Classical Heisenberg spins on the breathing square lattice, with J₁, J₂, J₃ and J₅

The infinite breathing square lattice has sites (0,0), (3,0), (0,3), (3,3), repeated with periods (7,0) and (0,7), with metric R² = x² + y². Each site has a classical unit vector S in three dimensions, and H = Σ J Sᵢ·Sⱼ, counting each pair once, with couplings labelled by symmetry class.

class | R² | example | pairs per site
1 | 9 | (0,0) to (3,0) | 1
2 | 16 | (−4,0) to (0,0) | 1
3 | 18 | (0,0) to (3,3) | 1/2
5 | 32 | (−4,−4) to (0,0) | 1/2

Bound the ground-state energy per site, E₀, for (J₁, J₂, J₃, J₅) = (−20, −12, 7, 2), (5, −5, 2, −2), (12, 6, 5, 1) and (−4, −1, 2, 1).

Upper bounds given as decimals are rounded up. Gaps come from the printed bounds.

The Luttinger–Tisza method relaxes |S| = 1 on every site to ⟨|S|²⟩ = 1 on average. The energy is then a quadratic form in Fourier modes, so E₀ ≥ min λ(k), where λ is the lowest eigenvalue of Λ = ½ Σ J e^(ik·r), summed over the separations r from one sublattice to another. Here k·r = ux + vy, and the sublattices are those of (0,0), (0,3), (3,0) and (3,3). The nonzero upper entries are
Λ₁₂ = Λ₃₄ = (1/2)J₁ e^(3iv) + (1/2)J₂ e^(−4iv)
Λ₁₃ = Λ₂₄ = (1/2)J₁ e^(3iu) + (1/2)J₂ e^(−4iu)
Λ₁₄ = (1/2)J₃ e^(i(3u+3v)) + (1/2)J₅ e^(i(−4u−4v))
Λ₂₃ = (1/2)J₃ e^(i(3u−3v)) + (1/2)J₅ e^(i(−4u+4v))

Symmetric points of the zone, with some exact eigenvalues, are:
k₁ = (0°, 0°): (−J₃ − J₅)/2 (×2), (J₃ + J₅ − 2J₁ − 2J₂)/2, (2J₁ + 2J₂ + J₃ + J₅)/2
k₂ = (25.7°, 0°): (J₃ − 2J₁ − J₅)/2, (J₅ − 2J₂ − J₃)/2, (2J₁ + J₃ − J₅)/2, (2J₂ − J₃ + J₅)/2
k₃ = (25.7°, 25.7°): (−J₃ − J₅)/2 (×2), (2J₁ − 2J₂ + J₃ + J₅)/2, (2J₂ + J₃ + J₅ − 2J₁)/2

For (−20, −12, 7, 2), in terms of each class's mean C = ⟨Sᵢ·Sⱼ⟩, the energy per site is E = −20C₁ − 12C₂ + (7/2)C₃ + C₅ ≥ −73/2. A squared sum of the spins a, b, c, … of a cluster is never negative, and averaging it over the cluster's symmetry images constrains these means. Brackets give the classes of its pairs.
On the right triangle a (0,0), b (3,0), c (0,3) [ab, ac in class 1; bc in 3], ⟨|2a − b − c|²⟩ = 6 − 8C₁ + 2C₃, so L₁ = 3 − 4C₁ + C₃ ≥ 0.
On the right triangle a (0,−4), b (−4,0), c (0,0) [ac, bc in 2; ab in 5], ⟨|a + b − 2c|²⟩ = 6 − 8C₂ + 2C₅, so L₂ = 3 − 4C₂ + C₅ ≥ 0. So E + 55/2 = (7/2)L₁ + L₂ + 6(1 − C₁) + 8(1 − C₂) ≥ 0.
In floating point, λ = −55/2, −35/2, −9/2 at the symmetric points. The least found is −55/2, at k₁.
Collinear spins at azimuth k·r + φ on the site at r (one φ for each sublattice), with k = (0°, 0°), φ = (0°, 0°, 0°, 0°), all at polar angle 90° (as whenever none is given), have C = (1, 1, 1, 1) and E = −55/2. So E₀ = −55/2. Relative to the size of the upper bound, the gaps were 33% (bonds) and 0 (squares).

For (5, −5, 2, −2), E = 5C₁ − 5C₂ + C₃ − C₅ ≥ −12.
On the sites of L₁, ⟨|2a + b + c|²⟩ = 6 + 8C₁ + 2C₃, so L₃ = 3 + 4C₁ + C₃ ≥ 0. So E + 10 = L₃ + (1 + C₁) + 5(1 − C₂) + (1 − C₅) ≥ 0.
Here λ = 0, −7, −10 at the symmetric points. The least found is −10, at k₃.
Coplanar spins with k = (25.7°, 25.7°), φ = (0°, 102.9°, 102.9°, −154.3°) have C = (−0.999999, 0.999999, 0.999999, 0.999999) and E ≤ −9.9999. So −10 ≤ E₀ ≤ −9.9999. The gaps were 20% (bonds) and 0.0010% (squares, at the level of rounding). The lower bound used only ⟨|S|²⟩ = 1, so it holds for every mode. The uniform mode has eigenvalue 0, so at magnetization M, E ≥ −10 + 10M², and a field h ≥ 20, which adds −hM, saturates the spins.

For (12, 6, 5, 1), E = 12C₁ + 6C₂ + (5/2)C₃ + (1/2)C₅ ≥ −21.
On the sites of L₂, ⟨|a + b + 2c|²⟩ = 6 + 8C₂ + 2C₅, so L₄ = 3 + 4C₂ + C₅ ≥ 0. So E + 15 = (5/2)L₃ + (1/2)L₄ + 2(1 + C₁) + 4(1 + C₂) ≥ 0.
Here λ = −15, −10, −3 at the symmetric points. The least found is −15, at k₁.
Collinear spins with k = (0°, 0°), φ = (0°, 180°, 180°, 0°) have C = (−1, −1, 1, 1) and E = −15. So E₀ = −15. The gaps were 40% (bonds) and 0 (squares).

For (−4, −1, 2, 1), E = −4C₁ − C₂ + C₃ + (1/2)C₅ ≥ −13/2.
On the square a (−4,−4), b (0,−4), c (−4,0), d (0,0) [ab, ac, bd, cd in 2; ad, bc in 5], ⟨|a − b − c + d|²⟩ = 4 − 8C₂ + 4C₅, so L₅ = 1 − 2C₂ + C₅ ≥ 0. So E + 7/2 = L₁ + (1/2)L₅ ≥ 0.
Here λ = −7/2, −7/2, −3/2 at the symmetric points. The least found is −7/2, at k₁ and k₂.
Collinear spins with k = (0°, 0°), φ = (0°, 0°, 0°, 0°) have C = (1, 1, 1, 1) and E = −7/2. So E₀ = −7/2. The gaps were 86% (bonds) and 0 (squares).